Two protons and two neutrons in the 0g9/2 shell with pairing and a quadrupole force: bounds on the lowest I = 5, T = 0 level

Two protons and two neutrons occupy one j = 9/2 orbit, a finite basis of 20 states, as in the simplest model of ⁸⁴Mo on a ⁸⁰Zr core. In MeV,
H = −3 n₀ − 0.88 n₁ − 0.65 n₂ − 0.35 n₃ − 0.02 n₄ + 0.29 n₅ + 0.48 n₆ + 0.48 n₇ + 0.18 n₈ − 0.55 n₉,
where n_J counts the pairs of angular momentum J = 0, …, 9 (isospin 1 for even J, 0 for odd). The pair energies are those of a quadrupole–quadrupole attraction, rounded, with a further 2 MeV of attraction for J = 0. Bound E, the lowest of the four levels with total spin I = 5 and isospin T = 0.

Bounds are rounded outwards (lower ones down, upper ones up), and the certificate's collected terms down. Gaps and percentages come from the printed numbers.

⟨H⟩ depends only on the mean n_J ≥ 0, so minimizing it under any conditions that every state obeys bounds E from below. There are 4·3/2 = 6 pairs, so E ≥ 6·(−3) = −18. Written as a sum over pairs, T² fixes Y = n₀ + n₂ + n₄ + n₆ + n₈ at T(T + 1)/2 + 3·4·2/8 = 3. Likewise I² fixes X = 2 n₁ + 6 n₂ + 12 n₃ + 20 n₄ + 30 n₅ + 42 n₆ + 56 n₇ + 72 n₈ + 90 n₉ at I(I + 1) + 4·2·j(j + 1) = 30 + 198 = 228. These sum rules give −10.81, at n₀ = 3, n₁ = 21/44 and n₉ = 111/44.

The square of the rank-k multipole operator (k = 2, …, 9) can't be negative. Recoupled into pairs, it is G_k = 4 + 2 Σ R_k(J) n_J ≥ 0, with R_k(J) = −10(−1)^J{9/2 9/2 J; 9/2 9/2 k} (a 6j symbol). The isovector one (k ≥ 1) is G′_k = 12 + 2 (Σ_(J even) − 3 Σ_(J odd)) R_k(J) n_J ≥ 0. The SO(5) quasi-spin Casimir gives n₀ = [(4 − v)(22 − v)/4 + t(t + 1)]/10 at seniority v and reduced isospin t. State counting allows (v, t) = (4, 0), so n₀ = 0.

Of these 18 inequalities the minimum violates six. Each step imposes the violated one that raises the bound most. Only the closest runners-up are named, and bounds come from the unrounded minima.
1. Imposing n₀ ≤ 0 gives E ≥ −3.83, at n₁ = 15/22, n₂ = 3 and n₉ = 51/22. In its place, G₇ (which was −1.9) would give −9.36, G₅ (which was −2.2) would give −9.38 and G₉ (which was −1.2) would give −9.75.
2. G′₁ = 12 − (198 n₀ − 570 n₁ + 174 n₂ − 450 n₃ + 118 n₄ − 234 n₅ + 30 n₆ + 78 n₇ − 90 n₈ + 486 n₉)/99 is −8/11 there. Imposing G′₁ ≥ 0 gives E ≥ −3.79, at n₁ ≈ 0.733, n₂ = 129/44, n₈ = 3/44 and n₉ ≈ 2.27.
Now all 18 hold. For a certificate, subtract the conditions with rounded multipliers, collect terms, and give all 6 pairs the lowest coefficient:
H ≥ H − 2.275 (−n₀) − 0.05461 G′₁ − 0.5989 (Y − 3) − 0.01037 (X − 228)
≥ 3.505 − 1.215 n₀ − 1.216 n₁ − 1.216 n₂ − 0.723 n₃ − 0.762 n₄ − 0.151 n₅ − 0.538 n₆ − 0.058 n₇ − 1.216 n₈ − 1.216 n₉
≥ 3.505 − 6·1.216 ≥ −3.80. The unrounded certificate, which isn't printed, proves the stronger −3.79.
Leaving out one group at a time, the linear program falls to −8.45 without seniority and to −3.83 without the G′_k, and can spare the even-rank G_k or the odd-rank G_k.

Trial states in this sector bound E from above. The best I = 5, T = 0 vector in 98 determinants (0.1 s), with n_J ≈ 0, 0.40, 1.34, 0.11, 0.68, 0.52, 0.85, 1.00, 0.13, 0.97, gives E ≤ −0.74. (A state of greatest G₂ does as well, to two decimals.) The best vector's excess of 3.06 MeV over −3.80 comes from the certificate's terms (multiplier times value in the unrounded state), led by 1.158·1.00 for n₇ (38%), 0.678·0.847 for n₆ (19%), 1.065·0.518 for n₅ (18%), 0.05461·7.15 for G′₁ (13%) and 0.454·0.676 for n₄ (10%).

For O of the form a†a†a† (T1) or a†a†a (T2), the three-body terms of O†O + OO† ≥ 0 cancel, which leaves 49 matrix conditions on the n_J, of size ≤ 10. Step 2 violates seven, above all T2 at rank 11/2 and isospin 1/2. That one implies 17 n₀ + 89 n₁ − 11 n₂ + 152 n₃ + 10 n₄ + 90 n₅ + 20 n₆ + 47 n₇ + 42 n₈ − 35 n₉ ≥ 0, where step 2 has −44, and this cut alone gives −3.62. With all 49, a minimum (uncertified) has n_J ≈ 0, 0.52, 2.37, 0.38, 0.40, 0.08, 0.00, 0.01, 0.23, 2.01.
conditions | E ≥ | gap | time
sum rules | −10.81 | 289% | <1 ms
linear program | −3.79 | 88% | 2 ms
+ T1 | −3.79 | 88% | 30 ms
+ T2 | −3.18 | 70% | 90 ms
Gaps to the upper bound are shares of the 3.48 MeV spread of the pair energies. So −3.18 ≤ E ≤ −0.74 MeV, with the lower bound from the T2 row, whose own certificate isn't printed.

For 4 nucleons and I = 5, each isospin has its own value of Y, and so its own two lower bounds and upper bound:
T | levels | linear program | + T1, T2 | E ≤
0 | 4 | −3.79 | −3.18 | −0.74
1 | 8 | −5.01 | −4.72 | −2.41
2 | 1 | −1.20 | −0.83 | 0.49
The best trial state has T = 1, but these figures don't exclude T = 0 as the lowest.